A Delsarte–Yudin test of the axes through an extended cyclic code of length 13 and dimension 4 over GF(5) as a ground state of 1/(r² + 1) on ℝP⁵¹

N = 625 undirected axes in ℝ⁵² act as classical particles. Two at an angle θ have the distance r = sin θ. The energy E sums 1/(r² + 1) over all 195000 pairs, and E₀ is its minimum. The candidate is the axes through the sequences of length 12 over GF(5) that obey the linear recurrence with characteristic polynomial z⁴ + 3z³ + 3z² + 2z + 1, each followed by its sum, with each symbol replaced by a vertex of a regular simplex in ℝ⁴ centred at 0 and the whole vector normalized.

Bounds are rounded outwards (lower ones down, upper ones up). Unlike other decimals, differences from a bound (also as percentages) use its printed value, and shares of the slack are rounded so that they add up.

Words that differ in w places have the inner product 1 − (5/52)w. The code is linear, and listing it gives each word's partners as 8 at w = 7, 12 at w = 8, 192 at w = 9, 96 at w = 10, 192 at w = 11, 64 at w = 12, 60 at w = 13. For axes these inner products are squared.

With t = cos²θ, a pair has f(t) = 1/(2 − t). The zonal polynomials of ℝP⁵¹ are P₁ = (52t − 1)/51, P₂ = (1008t² − 108t + 1)/901, P₃ = (12992t³ − 3248t² + 168t − 1)/9911, … Decimals are calculated from unrounded values, and then rounded.
t | partners n | f | P₁ | P₂ | P₃
1/676 | 96 | 676/1351 | −4/221 | 0.00093501 | −7.6536×10⁻⁵
9/2704 | 192 | 2704/5399 | −43/2652 | 0.00072331 | −4.8061×10⁻⁵
49/2704 | 192 | 2704/5359 | −1/884 | −0.00069489 | 0.00010646
4/169 | 64 | 169/334 | 1/221 | −0.0011005 | 0.00013410
9/169 | 12 | 169/329 | 23/663 | −0.0021007 | 7.0377×10⁻⁵
1/16 | 60 | 16/31 | 3/68 | −29/14416 | −1/634304
289/2704 | 8 | 2704/5119 | 79/884 | 0.0010783 | −0.00043233
So E/N = ½ Σ n f = 157.40713. The candidate's structure factors S_k = 1 + Σ n P_k are S₁ = 0, S₂ = 0.88751, S₃ = 1.0097, so it's a 1-design. Any configuration's S_k are sums of squares, and for h = Σ c_k P_k,
2E/N = 625c₀ − h(1) + Σ n (f − h) + Σ_(k≥1) c_k S_k.
A bound needs h ≤ f and c₁, c₂, … ≥ 0.

With S₁ = 0 the 624 partners have the mean t = 191/10816, so Jensen's inequality suggests a tangent nearby. At t = 1/50, f = 50/99 and f′ = 2500/9801, so the tangent is h = 64325/127413 + (10625/42471) P₁. The slack f − h = (2500/9801)(t − 1/50)²/(2 − t) is nonnegative on [0, 1). Hence E₀/N ≥ (625c₀ − h(1))/2 = (625 × 64325/127413 − 7400/9801)/2, and
157.3894 ≤ E₀/N ≤ 157.4072.

These bounds differ by 0.0178, which is 13% of the 0.137 saved over random positions. Of the slack, 11.9% comes from t = 1/676, 19.3% from t = 9/2704, 0.2% from t = 49/2704, 0.3% from t = 4/169, 4.9% from t = 9/169, 40.4% from t = 1/16 and 23.0% from t = 289/2704.